The minimal polynomial of six Pauli strings on two qubits

Each site has a spin ½ with Pauli matrices X, Y, Z, and a string is a product of these. Without writing a matrix, find the lowest eigenvalue E₀ of
  (a) H = 3X₂ − 3X₁X₂ + 3Z₁X₂ − 3Y₁X₂ + X₁Z₂ + Z₁Z₂
  (b) H = X₂ + X₁X₂ + Z₁X₂ − Y₁X₂ + X₁Z₂ + Z₁Z₂
  (c) H = −2X₂ − X₁X₂ + 2Z₁X₂ + Y₁X₂ + 2X₁Z₂ + 2Z₁Z₂

Bounds are rounded outwards (lower ones down, upper ones up). Percentages come from the rounded numbers as printed, and are rounded up.

(a) In H², only commuting pairs leave cross terms:
  2(3X₂)(−3X₁X₂) = −18X₁
  2(3X₂)(3Z₁X₂) = 18Z₁
  2(3X₂)(−3Y₁X₂) = −18Y₁
  2(−3X₁X₂)(Z₁Z₂) = 6Y₁Y₂
  2(3Z₁X₂)(X₁Z₂) = 6Y₁Y₂
  2(−3Y₁X₂)(X₁Z₂) = 6Z₁Y₂
  2(−3Y₁X₂)(Z₁Z₂) = −6X₁Y₂
Multiplying on,
  H² = 38 − 18X₁ + 18Z₁ − 18Y₁ − 6X₁Y₂ + 6Z₁Y₂ + 12Y₁Y₂
  H³ = 276X₂ − 180X₁X₂ + 180Z₁X₂ − 180Y₁X₂ + 92X₁Z₂ + 92Z₁Z₂
  H⁴ = 2632 − 1368X₁ + 1368Z₁ − 1368Y₁ − 456X₁Y₂ + 456Z₁Y₂ + 912Y₁Y₂

Try H⁴ = a + bH + cH² + dH³. Four of the coefficients require
  X₁: −18c = −1368
  constant: a + 38c = 2632
  X₂: 3b + 276d = 0
  X₁X₂: −3b − 180d = 0
The only solution is a = −256, b = 0, c = 76, d = 0, and it fits every string. No lower degree works, so the eigenvalues are exactly the roots of x⁴ − 76x² + 256. The largest x² is 38 + 6√33 ≈ 72.4674, so E₀ = −√(38 + 6√33).

For comparison, take the state (unnormalized, with Z = 1 on ↑):
  (6 + i)|↑↑⟩ − 7|↑↓⟩ + (−4 − 3i)|↓↑⟩ + (1 + 2i)|↓↓⟩ on sites 1 and 2, with ⟨X₂⟩ = −26/29, ⟨X₁X₂⟩ = 18/29, ⟨X₁Z₂⟩ = −10/29, ⟨Y₁X₂⟩ = 16/29, ⟨Z₁X₂⟩ = −16/29, ⟨Z₁Z₂⟩ = −8/29
This gives ⟨H⟩ = 3·(−26/29) − 3·(18/29) + 3·(−16/29) − 3·(16/29) − 10/29 − 8/29 = −246/29 ≤ −8.4827. So −8.5128 ≤ E₀ ≤ −8.5127, and that state misses at most 0.36% of E₀.

(b) The cross terms are
  2(X₂)(X₁X₂) = 2X₁
  2(X₂)(Z₁X₂) = 2Z₁
  2(X₂)(−Y₁X₂) = −2Y₁
  2(X₁X₂)(Z₁Z₂) = −2Y₁Y₂
  2(Z₁X₂)(X₁Z₂) = 2Y₁Y₂
  2(−Y₁X₂)(X₁Z₂) = 2Z₁Y₂
  2(−Y₁X₂)(Z₁Z₂) = −2X₁Y₂
Multiplying on,
  H² = 6 + 2X₁ + 2Z₁ − 2Y₁ − 2X₁Y₂ + 2Z₁Y₂
  H³ = 12X₂ + 8X₁X₂ + 8Z₁X₂ − 12Y₁X₂ + 8X₁Z₂ + 8Z₁Z₂ + 4Z₂ + 4Y₁Z₂
  H⁴ = 56 + 24X₁ + 24Z₁ − 24Y₁ − 24X₁Y₂ + 24Z₁Y₂

Try H⁴ = a + bH + cH² + dH³. Four of the coefficients require
  X₁: 2c = 24
  Z₂: 4d = 0
  constant: a + 6c = 56
  X₂: b + 12d = 0
The only solution is a = −16, b = 0, c = 12, d = 0, which fits every string and gives x⁴ − 12x² + 16 = (x² − 2x − 4)(x² + 2x − 4). The factor x² + 2x − 4 first vanishes at −1 − √5 ≈ −3.24 and x² − 2x − 4 first vanishes at 1 − √5 ≈ −1.24. The lowest root is −1 − √5 ≈ −3.2361.

Dividing out that root leaves q(x) = x³ + (−1 − √5)x² + (−6 + 2√5)x − 4 + 4√5, with q(E₀) = −40 − 8√5, and the projector on the lowest level is
  q(H)/q(E₀) = (1/4)[1 + (−1/2 − √5/10)X₂ − (√5/5)X₁X₂ − (√5/5)Z₁X₂ + (1/2 + √5/10)Y₁X₂ − (√5/5)X₁Z₂ − (√5/5)Z₁Z₂ + (√5/5)X₁ + (√5/5)Z₁ − (√5/5)Y₁ − (√5/5)X₁Y₂ + (√5/5)Z₁Y₂ + (−1/2 + √5/10)Z₂ + (−1/2 + √5/10)Y₁Z₂].
Its trace is 4·(1/4) = 1, the number of ground states, and each coefficient in the bracket is that string's mean over them. As a check, ⟨H⟩ = −1/2 − √5/10 − √5/5 − √5/5 − 1/2 − √5/10 − √5/5 − √5/5 = −1 − √5.

(c) The cross terms are
  2(−2X₂)(−X₁X₂) = 4X₁
  2(−2X₂)(2Z₁X₂) = −8Z₁
  2(−2X₂)(Y₁X₂) = −4Y₁
  2(−X₁X₂)(2Z₁Z₂) = 4Y₁Y₂
  2(2Z₁X₂)(2X₁Z₂) = 8Y₁Y₂
  2(Y₁X₂)(2X₁Z₂) = −4Z₁Y₂
  2(Y₁X₂)(2Z₁Z₂) = 4X₁Y₂
Multiplying on,
  H² = 18 + 4X₁ − 8Z₁ − 4Y₁ + 4X₁Y₂ − 4Z₁Y₂ + 12Y₁Y₂
  H³ = −60X₂ − 50X₁X₂ + 76Z₁X₂ + 42Y₁X₂ + 64X₁Z₂ + 52Z₁Z₂ − 8Z₂ − 4Y₁Z₂
  H⁴ = 596 + 144X₁ − 288Z₁ − 144Y₁ + 144X₁Y₂ − 144Z₁Y₂ + 432Y₁Y₂

Try H⁴ = a + bH + cH² + dH³. Four of the coefficients require
  X₁: 4c = 144
  Z₂: −8d = 0
  constant: a + 18c = 596
  X₂: −2b − 60d = 0
The only solution is a = −52, b = 0, c = 36, d = 0, which fits every string and gives x⁴ − 36x² + 52. The largest x² is 18 + 4√17 ≈ 34.4924, so E₀ = −√(18 + 4√17).

For comparison, take the state:
  (1 − i)|↑↑⟩ + (−4 − 2i)|↑↓⟩ − 6|↓↑⟩ + (−4 − i)|↓↓⟩ on sites 1 and 2, with ⟨X₂⟩ = 44/75, ⟨X₁X₂⟩ = 14/25, ⟨X₁Z₂⟩ = −16/25, ⟨Y₁X₂⟩ = −34/75, ⟨Z₁X₂⟩ = −52/75, ⟨Z₁Z₂⟩ = −37/75
This gives ⟨H⟩ = −2·(44/75) − 14/25 + 2·(−52/75) − 34/75 + 2·(−16/25) + 2·(−37/75) = −5.84. So −5.8731 ≤ E₀ ≤ −5.873, and that state misses at most 0.57% of E₀.